Heat-bath dynamics of sequences of 4 letters with forbidden neighbours

Each site of an infinite chain holds one of a, b, c, d. There may be no string bd, cc or db. A configuration's weight has a factor 2 for each a and 3 for each d. At rate 1 each site is redrawn given all the others. Bound the generator's gap Δ in equilibrium.

All bounds are rounded outwards (lower ones down, upper ones up). The percentage width comes from the printed bounds, as does the percentage after “at least”, which is rounded down.

Minus the generator is H = Σhᵢ, with projectors hᵢ = 1 − (conditional average over site i). In each context, with a dot for that site, the odds of a:b:c:d are
2:1:1:3 in a·a
2:1:1:0 in a·b b·a b·b
2:1:0:3 in a·c c·a c·c
2:0:1:3 in a·d d·a d·d
2:1:0:0 in b·c c·b
2:0:1:0 in b·d d·b
2:0:0:3 in c·d d·c
The moves connect all fillings of 2 or more sites, so only constants are invariant.

Path coupling gives Δ ≥ κ if a one-site difference between two copies always heals faster, by κ, than it spreads. The same update rule extends to forbidden configurations, so the copies may pass through those. The difference heals at rate 1, and spreads at the total variation by which it shifts a neighbour's law. When the site beyond is a, b, c, d, that is:
difference | either side | worst total
a/b | 3/7, 0, 1/2, 1/2 | 1
a/c | 1/7, 1/4, 0, 1/6 | 1/2
a/d | 1/7, 1/4, 1/6, 0 | 1/2
b/c | 1/2, 1/4, 1/2, 3/5 | 6/5
b/d | 1/2, 1/4, 3/5, 1/2 | 6/5
c/d | 1/6, 1/3, 1/6, 1/6 | 2/3
So κ = 1 − 6/5 = −1/5, which fails.

H² is H plus anticommutators, and only nearby ones can be negative. They obey {hᵢ,hⱼ} ≥ −c(hᵢ + hⱼ), with c the largest canonical correlation below 1 between the two sites, given the rest. The leading cases, one for each nonzero value:
context | joint weights | c²
a··a | [[4,2,2,6], [2,1,1,0], [2,1,0,3], [6,0,3,9]] | 28224x³ − 4740x² + 184x − 1 = 0, x = 0.113
a··b | [[4,2,2,0], [2,1,1,0], [2,1,0,0], [6,0,3,0]] | 336x² − 53x + 1 = 0, x = 0.136
a··c | [[4,2,0,6], [2,1,0,0], [2,1,0,3], [6,0,0,9]] | (40x − 1)(7x − 1) = 0, x = 1/7
a··d | [[4,0,2,6], [2,0,1,0], [2,0,0,3], [6,0,3,9]] | 3780x² − 384x + 5 = 0, x = (32 + √499)/630
b··b | [[4,2,2,0], [2,1,1,0], [2,1,0,0], [0,0,0,0]] | 1/16
b··c | [[4,2,0,6], [2,1,0,0], [2,1,0,3], [0,0,0,0]] | 1/8
b··d | [[4,0,2,6], [2,0,1,0], [2,0,0,3], [0,0,0,0]] | (45x − 1)(6x − 1) = 0, x = 1/6
c··c | [[4,2,0,6], [2,1,0,0], [0,0,0,0], [6,0,0,9]] | 225x² − 46x + 1 = 0, x = (23 + 4√19)/225
c··d | [[4,0,2,6], [2,0,1,0], [0,0,0,0], [6,0,3,9]] | 1/12
d··d | [[4,0,2,6], [0,0,0,0], [2,0,0,3], [6,0,3,9]] | 1/36
So c ≤ 0.424: H² ≥ (1 − 2c)H gives Δ ≥ 0.152.

The transfer matrix on a, b, c, d is [[2,1,1,3], [2,1,1,0], [2,1,0,3], [2,0,1,3]]. From x⁴ − 6x³ − 3x² + 12x + 6 = 0 its top eigenvalue is 6.145, with left vector (1, 0.2780, 0.4300, 1.364) and right (1, 0.5559, 0.8600, 0.9095). Unrounded, these give P(aa) = 0.118, P(ab) = 0.0327, P(ac) = 0.0506, P(ad) = 0.161, P(ba) = 0.0327, P(bb) = 0.00909, P(bc) = 0.0141, P(ca) = 0.0506, P(cb) = 0.0141, P(cd) = 0.0691, P(da) = 0.161, P(dc) = 0.0691, P(dd) = 0.219, which add up to 1 before rounding.

Upper bounds. A test function Σₓe^(ikx)uₓ gives Δ ≤ f/S, its Dirichlet form over its variance, per site. Below, [w] is 1 where the string w occurs and 0 elsewhere. For u = [b] at k = 0, f sums probability × rate × |change|² over one direction of each move that contributes: a(b→a)a 0.01916 × 2/7 × 1; a(b→a)b 0.005325 × 1/2 × 1; a(b→a)c 0.008238 × 1/3 × 1; a(c→b)a 0.01916 × 1/7 × 1; a(c→b)b 0.005325 × 1/4 × 1; a(d→b)a 0.05747 × 1/7 × 1; a(d→b)c 0.02471 × 1/6 × 1; b(b→a)a 0.005325 × 1/2 × 1; b(b→a)b 0.001480 × 1/2 × 1; b(b→a)c 0.002290 × 2/3 × 1; b(c→b)a 0.005325 × 1/4 × 1; b(c→b)b 0.001480 × 1/4 × 1; c(b→a)a 0.008238 × 1/3 × 1; c(b→a)b 0.002290 × 2/3 × 1; c(b→a)c 0.003542 × 1/3 × 1; c(d→b)a 0.02471 × 1/6 × 1; c(d→b)c 0.01063 × 1/6 × 1. S is the Fourier sum of the covariances at all distances, and both come from unrounded values. The best few distinct bounds from each length of string, with k the best multiple of π/2 or π/3 for each u:
u | mean | covariance at distance 0, 1, … | k | S | f | Δ ≤
[b] | 0.0559 | 0.0528, 0.00597, 0.00280 | 0 | 0.07172 | 0.04525 | 0.631
[c] | 0.134 | 0.116, −0.0179, 0.00337 | π | 0.1599 | 0.1085 | 0.679
[b] − [c] | −0.0779 | 0.184, −0.0251, 0.00737 | π | 0.2509 | 0.1653 | 0.659
[b] − [d] | −0.393 | 0.350, 0.0739, 0.0219 | 0 | 0.5558 | 0.3034 | 0.546
[ab] | 0.0327 | 0.0316, −0.00107, 0.000663 | 0 | 0.0310 | 0.0351 | 1.14
[dd] | 0.219 | 0.171, 0.0590, 0.00423 | 0 | 0.305 | 0.319 | 1.05
Optimizing u on 2, 3, 4, 5 sites (9, 30, 99, 327 parameters, 0.7 s) gives Δ ≤ 0.501, 0.4889, 0.4885, 0.4885 at k = 0.

Lower bounds. Let εₘ be the least nonzero level of m consecutive terms with the worst fixed boundary. Terms more than 1 apart commute, so their products are ≥ 0, and ‖h‖ ≤ 1. Squaring the block and adding its translates, as Knabe did, then gives Δ ≥ (mεₘ − 1)/(m − 1). Gosset and Mozgunov's weights j(m + 1 − j) on the terms give (25/21)(ε₄ − 1/5) at m = 4. A semidefinite program also finds a γ for which H² − γH splits into positive m-term pieces and positive distant products, so Δ ≥ γ.
m | largest matrix | εₘ ≥ | that boundary | Knabe | Gosset–Mozgunov | unknowns in the program | γ | seconds
2 | 13 | 0.5760 | c…c | 0.152 | 0.152 | 39 | 0.275 | 0.1
3 | 43 | 0.5273 | b…c | 0.290 | 0.315 | 579 | 0.472 | 0.4
4 | 142 | 0.5148 | b…b | 0.353 | 0.374 | 6846 | 0.4861 | 66

So 0.4861 ≤ Δ ≤ 0.4885, a width of 0.49% of the upper bound. The level ε₄ exceeds Δ by at least 5.3%.